Testing the correlations of five spins 1/2

Let Cᵢⱼ = 4⟨Sᵢ·Sⱼ⟩, with ħ = 1. Does any state have these values?
  (a) C₁₂ = −0.2, C₁₃ = −1.1, C₁₄ = −1.8, C₁₅ = −0.8, C₂₃ = −1.5, C₂₄ = −0.9, C₂₅ = −1.7, C₃₄ = 0, C₃₅ = 0.2, C₄₅ = −0.4
  (b) C₁₂ = 0.2, C₁₃ = −0.1, C₁₄ = −1.3, C₁₅ = 0.4, C₂₃ = −2.7, C₂₄ = 0, C₂₅ = 0.1, C₃₄ = −0.4, C₃₅ = −0.1, C₄₅ = −0.7
  (c) C₁₂ = −0.7, C₁₃ = −0.6, C₁₄ = −1.4, C₁₅ = −0.9, C₂₃ = −0.4, C₂₄ = −0.9, C₂₅ = −1.2, C₃₄ = −1, C₃₅ = −1.3, C₄₅ = −0.6

(a) Each lies in a pair's range, [−3, 1]. The total spin S of a group fixes Σ Sᵢ·Sⱼ over its pairs at [S(S+1) − Σ s(s+1)]/2, and two groups with largest spins a ≥ b have a scalar product of at least −b(a + 1). So sums of C have floors, which the tables test on each group of sites.

For three sites, the sum over all pairs is at least 4·(3/4 − 3·(3/4))/2, at S = 1/2. The sum from each site in turn to the rest, such as C₁₂ + C₁₃, is at least 4·(−1/2)·2.
sites | all pairs ≥ −3 | each site with the rest ≥ −4
1 2 3 | −2.8 | −1.3, −1.7, −2.6
1 2 4 | −2.9 | −2, −1.1, −2.7
1 2 5 | −2.7 | −1, −1.9, −2.5
1 3 4 | −2.9 | −2.9, −1.1, −1.8
1 3 5 | −1.7 | −1.9, −0.9, −0.6
1 4 5 | −3 | −2.6, −2.2, −1.2
2 3 4 | −2.4 | −2.4, −1.5, −0.9
2 3 5 | −3 | −3.2, −1.3, −1.5
2 4 5 | −3 | −2.6, −1.3, −2.1
3 4 5 | −0.2 | 0.2, −0.4, −0.2

For four sites, the sum over all pairs is at least 4·(0 − 4·(3/4))/2, at S = 0. The sum from each site in turn to the rest, such as C₁₂ + C₁₃ + C₁₄, is at least 4·(−1/2)·(5/2). The three ways of splitting them into two pairs give sums such as C₁₃ + C₁₄ + C₂₃ + C₂₄, of at least 4·(−1)·2.
sites | all pairs ≥ −6 | each site with the rest ≥ −5 | two against two ≥ −8
1 2 3 4 | −5.5 | −3.1, −2.6, −2.6, −2.7 | −5.3, −3.5, −2.2
1 2 3 5 | −5.1 | −2.1, −3.4, −2.4, −2.3 | −5.1, −2.3, −2.8
1 2 4 5 | −5.8 | −2.8, −2.8, −3.1, −2.9 | −5.2, −2.3, −4.1
1 3 4 5 | −3.9 | −3.7, −0.9, −2.2, −1 | −2.4, −2.3, −3.1
2 3 4 5 | −4.3 | −4.1, −1.3, −1.3, −1.9 | −2.4, −3.6, −2.6

For five sites, the sum over all pairs is at least 4·(3/4 − 5·(3/4))/2, at S = 1/2. The sum from each site in turn to the rest, such as C₁₂ + C₁₃ + C₁₄ + C₁₅, is at least 4·(−1/2)·3.
sites | all pairs ≥ −6 | each site with the rest ≥ −6
1 2 3 4 5 | −8.2 | −3.9, −4.3, −2.4, −3.1, −2.7

So no state has them: C₁₂ + C₁₃ + C₁₄ + C₁₅ + C₂₃ + C₂₄ + C₂₅ + C₃₄ + C₃₅ + C₄₅ = −0.2 − 1.1 − 1.8 − 0.8 − 1.5 − 0.9 − 1.7 + 0.2 − 0.4 = −8.2 is 37% beyond its floor.

(b) Each lies in a pair's range, [−3, 1].

sites | all pairs ≥ −3 | each site with the rest ≥ −4
1 2 3 | −2.6 | 0.1, −2.5, −2.8
1 2 4 | −1.1 | −1.1, 0.2, −1.3
1 2 5 | 0.7 | 0.6, 0.3, 0.5
1 3 4 | −1.8 | −1.4, −0.5, −1.7
1 3 5 | 0.2 | 0.3, −0.2, 0.3
1 4 5 | −1.6 | −0.9, −2, −0.3
2 3 4 | −3.1 | −2.7, −3.1, −0.4
2 3 5 | −2.7 | −2.6, −2.8, 0
2 4 5 | −0.6 | 0.1, −0.7, −0.6
3 4 5 | −1.2 | −0.5, −1.1, −0.8

So no state has them: C₂₃ + C₂₄ + C₃₄ = −2.7 − 0.4 = −3.1 is 3.3% beyond its floor.

(c) Each lies in a pair's range, [−3, 1].

sites | all pairs ≥ −3 | each site with the rest ≥ −4
1 2 3 | −1.7 | −1.3, −1.1, −1
1 2 4 | −3 | −2.1, −1.6, −2.3
1 2 5 | −2.8 | −1.6, −1.9, −2.1
1 3 4 | −3 | −2, −1.6, −2.4
1 3 5 | −2.8 | −1.5, −1.9, −2.2
1 4 5 | −2.9 | −2.3, −2, −1.5
2 3 4 | −2.3 | −1.3, −1.4, −1.9
2 3 5 | −2.9 | −1.6, −1.7, −2.5
2 4 5 | −2.7 | −2.1, −1.5, −1.8
3 4 5 | −2.9 | −2.3, −1.6, −1.9

For four sites, the sum over all pairs is at least 4·(0 − 4·(3/4))/2, at S = 0. The sum from each site in turn to the rest, such as C₁₂ + C₁₃ + C₁₄, is at least 4·(−1/2)·(5/2). The three ways of splitting them into two pairs give sums such as C₁₃ + C₁₄ + C₂₃ + C₂₄, of at least 4·(−1)·2.
sites | all pairs ≥ −6 | each site with the rest ≥ −5 | two against two ≥ −8
1 2 3 4 | −5 | −2.7, −2, −2, −3.3 | −3.3, −3.5, −3.2
1 2 3 5 | −5.1 | −2.2, −2.3, −2.3, −3.4 | −3.1, −3.3, −3.8
1 2 4 5 | −5.7 | −3, −2.8, −2.9, −2.7 | −4.4, −3.1, −3.9
1 3 4 5 | −5.8 | −2.9, −2.9, −3, −2.8 | −4.6, −3.1, −3.9
2 3 4 5 | −5.4 | −2.5, −2.7, −2.5, −3.1 | −4.4, −3.2, −3.2

For five sites, the sum over all pairs is at least 4·(3/4 − 5·(3/4))/2, at S = 1/2. The sum from each site in turn to the rest, such as C₁₂ + C₁₃ + C₁₄ + C₁₅, is at least 4·(−1/2)·3.
sites | all pairs ≥ −6 | each site with the rest ≥ −6
1 2 3 4 5 | −9 | −3.6, −3.2, −3.3, −3.9, −4

So no state has them: C₁₂ + C₁₃ + C₁₄ + C₁₅ + C₂₃ + C₂₄ + C₂₅ + C₃₄ + C₃₅ + C₄₅ = −0.7 − 0.6 − 1.4 − 0.9 − 0.4 − 0.9 − 1.2 − 1 − 1.3 − 0.6 = −9 is 50% beyond its floor.